A sum of squares for eight Majorana fermions with five couplings

The γᵢ are Hermitian, with γᵢγⱼ + γⱼγᵢ = 2δᵢⱼ, and act on 16 states, of both fermion parities. A string is a Hermitian product such as iγ₁γ₂, and squares to 1. Enclose the lowest eigenvalue E₀ of
  (a) H = γ₁γ₂γ₄γ₇ − γ₁γ₅γ₇γ₈ + γ₃γ₄γ₅γ₇ − γ₃γ₅γ₆γ₈ − γ₃γ₅γ₇γ₈
  (b) H = −4γ₁γ₂γ₄γ₇ + 3γ₁γ₅γ₇γ₈ − γ₃γ₄γ₅γ₇ − 4γ₃γ₅γ₆γ₈ − 3γ₃γ₅γ₇γ₈
  (c) H = −3γ₁γ₂γ₄γ₇ − 4γ₁γ₅γ₇γ₈ + 4γ₃γ₄γ₅γ₇ − 3γ₃γ₅γ₆γ₈ + 3γ₃γ₅γ₇γ₈

Bounds are rounded outwards (lower ones down, upper ones up). Percentages come from the rounded numbers as printed.

(a) Giving each term its own lowest eigenvalue, E₀ ≥ −5. The aim is to write the energy as a constant plus squares A†A, whose means cannot be negative. Take
  A₁ = 1 − 4γ₁γ₅γ₇γ₈ + γ₁γ₃ − γ₁γ₃γ₆γ₇ + γ₁γ₃γ₄γ₈ − γ₂γ₄γ₅γ₈
    A₁†A₁ = 21 − 8γ₁γ₅γ₇γ₈ − 2γ₁γ₃γ₆γ₇ + 2γ₁γ₃γ₄γ₈ − 2γ₂γ₄γ₅γ₈ − 8γ₃γ₅γ₇γ₈ − 8γ₃γ₅γ₆γ₈ + 8γ₃γ₄γ₅γ₇ + 8γ₁γ₂γ₄γ₇ + 2γ₄γ₆γ₇γ₈ − 2γ₁γ₂γ₃γ₄γ₅γ₆γ₇γ₈ + 2γ₁γ₂γ₃γ₅
Let W = A₁†A₁, and compare it with the energy term by term:
operator | coefficient in W | in 8H
γ₁γ₂γ₄γ₇ | 8 | 8
γ₁γ₅γ₇γ₈ | −8 | −8
γ₃γ₄γ₅γ₇ | 8 | 8
γ₃γ₅γ₆γ₈ | −8 | −8
γ₃γ₅γ₇γ₈ | −8 | −8
γ₁γ₃γ₆γ₇ | −2 | 0
γ₁γ₃γ₄γ₈ | 2 | 0
γ₂γ₄γ₅γ₈ | −2 | 0
γ₄γ₆γ₇γ₈ | 2 | 0
γ₁γ₂γ₃γ₄γ₅γ₆γ₇γ₈ | −2 | 0
γ₁γ₂γ₃γ₅ | 2 | 0
1 | 21 | 0
So 8H = W − 21 + 2γ₁γ₃γ₆γ₇ − 2γ₁γ₃γ₄γ₈ + 2γ₂γ₄γ₅γ₈ − 2γ₄γ₆γ₇γ₈ + 2γ₁γ₂γ₃γ₄γ₅γ₆γ₇γ₈ − 2γ₁γ₂γ₃γ₅. As ⟨W⟩ ≥ 0 and no string's mean exceeds 1 in size, E₀ ≥ (−21 − 2 − 2 − 2 − 2 − 2 − 2)/8 = −33/8 = −4.125.

For an upper bound, start from the state with γ₁γ₂γ₄γ₇ = γ₃γ₄γ₅γ₇ = −1, γ₃γ₅γ₆γ₈ = γ₁γ₅γ₇γ₈ = 1. With c = cos θ and s = sin θ, U = exp(iθG/2) has U†PU = cP + i·sPG if P anticommutes with G. Apply U for
  G = iγ₄γ₈, c₁ = 40/41, s₁ = −9/41
Only products of the fixed strings have nonzero means in the starting state, so ⟨γ₁γ₂γ₄γ₇⟩ = ⟨γ₃γ₄γ₅γ₇⟩ = −c₁ = −40/41, ⟨γ₁γ₅γ₇γ₈⟩ = ⟨γ₃γ₅γ₆γ₈⟩ = c₁ = 40/41, ⟨γ₃γ₅γ₇γ₈⟩ = −s₁ = 9/41. This gives ⟨H⟩ = −40/41 − 40/41 − 40/41 − 40/41 − 9/41 = −169/41 ≤ −4.1219.

Hence −4.125 ≤ E₀ ≤ −4.1219, a gap of 0.075% of the trial energy's depth below the spectrum's mean (at 0). Numerically (uncertified) E₀ ≈ −4.12311, so the lower bound has 61% of the slack.

(b) Term by term, E₀ ≥ −15. Take
  A₁ = 1 − 12γ₃γ₄γ₅γ₇ + 3γ₄γ₈ + 4γ₁γ₂γ₃γ₅ + 3γ₁γ₃γ₄γ₈ − 4γ₄γ₆γ₇γ₈
    A₁†A₁ = 195 − 24γ₃γ₄γ₅γ₇ + 8γ₁γ₂γ₃γ₅ + 6γ₁γ₃γ₄γ₈ − 8γ₄γ₆γ₇γ₈ − 72γ₃γ₅γ₇γ₈ − 96γ₁γ₂γ₄γ₇ + 72γ₁γ₅γ₇γ₈ − 96γ₃γ₅γ₆γ₈ − 24γ₂γ₄γ₅γ₈ + 32γ₁γ₂γ₃γ₄γ₅γ₆γ₇γ₈ + 24γ₁γ₃γ₆γ₇
Let W = A₁†A₁:
operator | in W | in 24H
γ₁γ₂γ₄γ₇ | −96 | −96
γ₁γ₅γ₇γ₈ | 72 | 72
γ₃γ₄γ₅γ₇ | −24 | −24
γ₃γ₅γ₆γ₈ | −96 | −96
γ₃γ₅γ₇γ₈ | −72 | −72
γ₁γ₂γ₃γ₅ | 8 | 0
γ₁γ₃γ₄γ₈ | 6 | 0
γ₄γ₆γ₇γ₈ | −8 | 0
γ₂γ₄γ₅γ₈ | −24 | 0
γ₁γ₂γ₃γ₄γ₅γ₆γ₇γ₈ | 32 | 0
γ₁γ₃γ₆γ₇ | 24 | 0
1 | 195 | 0
So 24H = W − 195 − 8γ₁γ₂γ₃γ₅ − 6γ₁γ₃γ₄γ₈ + 8γ₄γ₆γ₇γ₈ + 24γ₂γ₄γ₅γ₈ − 32γ₁γ₂γ₃γ₄γ₅γ₆γ₇γ₈ − 24γ₁γ₃γ₆γ₇. Thus E₀ ≥ (−195 − 8 − 6 − 8 − 24 − 32 − 24)/24 = −99/8 = −12.375.

For an upper bound, start from the state with γ₁γ₂γ₄γ₇ = γ₃γ₄γ₅γ₇ = γ₃γ₅γ₆γ₈ = 1, γ₁γ₅γ₇γ₈ = −1. Apply U for
  G = iγ₄γ₈, c₁ = 40/41, s₁ = 9/41
Then ⟨γ₁γ₂γ₄γ₇⟩ = ⟨γ₃γ₄γ₅γ₇⟩ = ⟨γ₃γ₅γ₆γ₈⟩ = c₁ = 40/41, ⟨γ₁γ₅γ₇γ₈⟩ = −c₁ = −40/41, ⟨γ₃γ₅γ₇γ₈⟩ = s₁ = 9/41. This gives ⟨H⟩ = −4·(40/41) + 3·(−40/41) − 40/41 − 4·(40/41) − 3·(9/41) = −507/41 ≤ −12.3658.

Hence −12.375 ≤ E₀ ≤ −12.3658, a gap of 0.074% of the trial energy's depth below the spectrum's mean (at 0). Numerically E₀ ≈ −12.36932, so the lower bound has 62% of the slack.

(c) Term by term, E₀ ≥ −17. Take
  A₁ = 4 − γ₁γ₂γ₄γ₇ − γ₁γ₅γ₇γ₈ + γ₃γ₄γ₅γ₇ − γ₃γ₅γ₆γ₈ + γ₃γ₅γ₇γ₈
    A₁² = 21 − 8γ₁γ₂γ₄γ₇ − 8γ₁γ₅γ₇γ₈ + 8γ₃γ₄γ₅γ₇ − 8γ₃γ₅γ₆γ₈ + 8γ₃γ₅γ₇γ₈ + 2γ₂γ₄γ₅γ₈ − 2γ₁γ₂γ₃γ₅ + 2γ₁γ₂γ₃γ₄γ₅γ₆γ₇γ₈ + 2γ₁γ₃γ₄γ₈ − 2γ₁γ₃γ₆γ₇ + 2γ₄γ₆γ₇γ₈
Let W = 3A₁²:
operator | in W | in 8H
γ₁γ₂γ₄γ₇ | 3·(−8) = −24 | −24
γ₁γ₅γ₇γ₈ | 3·(−8) = −24 | −32
γ₃γ₄γ₅γ₇ | 3·8 = 24 | 32
γ₃γ₅γ₆γ₈ | 3·(−8) = −24 | −24
γ₃γ₅γ₇γ₈ | 3·8 = 24 | 24
γ₂γ₄γ₅γ₈ | 3·2 = 6 | 0
γ₁γ₂γ₃γ₅ | 3·(−2) = −6 | 0
γ₁γ₂γ₃γ₄γ₅γ₆γ₇γ₈ | 3·2 = 6 | 0
γ₁γ₃γ₄γ₈ | 3·2 = 6 | 0
γ₁γ₃γ₆γ₇ | 3·(−2) = −6 | 0
γ₄γ₆γ₇γ₈ | 3·2 = 6 | 0
1 | 3·21 = 63 | 0
So 8H = W − 63 − 8γ₁γ₅γ₇γ₈ + 8γ₃γ₄γ₅γ₇ − 6γ₂γ₄γ₅γ₈ + 6γ₁γ₂γ₃γ₅ − 6γ₁γ₂γ₃γ₄γ₅γ₆γ₇γ₈ − 6γ₁γ₃γ₄γ₈ + 6γ₁γ₃γ₆γ₇ − 6γ₄γ₆γ₇γ₈. Thus E₀ ≥ (−63 − 8 − 8 − 6 − 6 − 6 − 6 − 6 − 6)/8 = −115/8 = −14.375.

For an upper bound, start from the state with γ₁γ₂γ₄γ₇ = γ₃γ₅γ₆γ₈ = γ₁γ₅γ₇γ₈ = 1, γ₃γ₄γ₅γ₇ = −1. Apply U for
  G = iγ₄γ₈, c₁ = 40/41, s₁ = 9/41
Then ⟨γ₁γ₂γ₄γ₇⟩ = ⟨γ₁γ₅γ₇γ₈⟩ = ⟨γ₃γ₅γ₆γ₈⟩ = c₁ = 40/41, ⟨γ₃γ₄γ₅γ₇⟩ = −c₁ = −40/41, ⟨γ₃γ₅γ₇γ₈⟩ = −s₁ = −9/41. This gives ⟨H⟩ = −3·(40/41) − 4·(40/41) + 4·(−40/41) − 3·(40/41) + 3·(−9/41) = −587/41 ≤ −14.3170.

Hence −14.375 ≤ E₀ ≤ −14.3170, a gap of 0.41% of the trial energy's depth below the spectrum's mean (at 0). Numerically E₀ ≈ −14.3178, so the lower bound has 99% of the slack.